Casimir bounds for spins 1/2 on a singly bridged pair of triangles

All 6 sites have spin s = 1/2. H = Σ J Sᵢ·Sⱼ over 7 bonds:
J = 2 on 1–2, 1–3, 2–3, 4–5, 4–6, 5–6
J = 1 on 3–4
Bound E₀, the lowest of its 64 energies, by splitting H into solvable pieces.

Bounds are rounded outwards (lower ones down, upper ones up). Gaps come from the printed bounds.

If H is a sum of pieces, E₀ is at least the sum of their lowest eigenvalues. S(A) sums the spins on the sites A, so S(A)² = Σ s(s+1) + 2Σ Sᵢ·Sⱼ. Two such spins of sizes a and b, coupled to c (written a ⊗ b → c), have S(A)·S(B) = [c(c+1) − a(a+1) − b(b+1)]/2. Images are under the 8 symmetries generated by (5 6), (1 2) and (1 5)(2 6)(3 4).

Minimizing each bond, E₀ ≥ −6×2×(1/2)×(1/2 + 1) − (1/2)×(1/2 + 1) = −9.75. That would need S₃·S(1,2,4) = −3×0.75 = −2.25, below its minimum −1.25.

A star is a site with some of its neighbours. A linear program shares the couplings among stars:
  0.5 S₃·S(1,2,4) ≥ −0.5×(1/2)×(3/2 + 1) = −0.625; likewise S₄·S(3,5,6)
  S₁·S(2,3) ≥ −(1/2)×(1 + 1) = −1; likewise S₂·S(1,3), S₅·S(4,6) and S₆·S(4,5)
  0.5 S₃·S(1,2) ≥ −0.5×(1/2)×(1 + 1) = −0.5; likewise S₄·S(5,6)
Pairs in several pieces get their full J: 2×1 = 2 on 1–2; 1 + 2×0.5 = 2 on 1–3; 2×0.5 = 1 on 3–4 (and pairs equivalent by symmetry). So E₀ ≥ −2×0.625 − 4×1 − 2×0.5 = −6.25. No weights do better: ⟨Sᵢ·Sⱼ⟩ = −0.5 on 1–2, 1–3, 2–3, 4–5, 4–6, 5–6; −0.25 on 3–4 obeys all such inequalities at this energy. But it makes S(1,2,3)² = 2.25 + 2×(−3×0.5) = −0.75, below its minimum 0.75.

Adding triangles:
  S(1,2,3)² ≥ (1/2)×(3/2) = 0.75; likewise S(4,5,6)²
  S₃·S₄ ≥ −(1/2)×(1/2 + 1) = −0.75
Subtract the squares' s(s+1) terms, 6×0.75 = 4.5. So E₀ ≥ 2×0.75 − 0.75 − 4.5 = −3.75.

Any state's mean energy bounds E₀ from above. A collinear state with 2, 4 down frustrates 1–3, 5–6 and gives −4×0.5 − 0.25 + 2×0.5 = −1.25. In a coupled state Sᵢ acts as gᵢS(A) (projection theorem), with g = 1 at first. Joining A to B adds the energy K times the product S(A)·S(B), where K = Σ J gᵢgⱼ over the bonds between them:
  S₃ with S₄, 1/2 ⊗ 1/2 → 0: product (0 − 0.75 − 0.75)/2 = −0.75, K = 1, energy −0.75.
  S₁ with S₂, 1/2 ⊗ 1/2 → 0: product (0 − 0.75 − 0.75)/2 = −0.75, K = 2, energy −1.5.
  S₅ with S₆, 1/2 ⊗ 1/2 → 0: product (0 − 0.75 − 0.75)/2 = −0.75, K = 2, energy −1.5.
So E₀ ≤ −0.75 − 2×1.5 = −3.75, with S = 0.

method | certified E₀ | relative gap to −3.7500
7 bonds | ≥ −9.7500 | 160%
+ 12 stars | ≥ −6.2500 | 67%
+ 2 triangles | ≥ −3.7500 | 0
SDP, ⟨O†O⟩ ≥ 0 for O linear in the spins (5 moments, <0.1 s) | ≥ −5.2501 | 40%
SDP, O quadratic (16 moments, <0.1 s) | ≥ −3.75001 | <0.001%
collinear | ≤ −1.2500 | 67%
coupled | ≤ −3.7500 | 0

The bounds meet: E₀ = −3.75 exactly, and the coupled state minimizes every piece of the last split at once.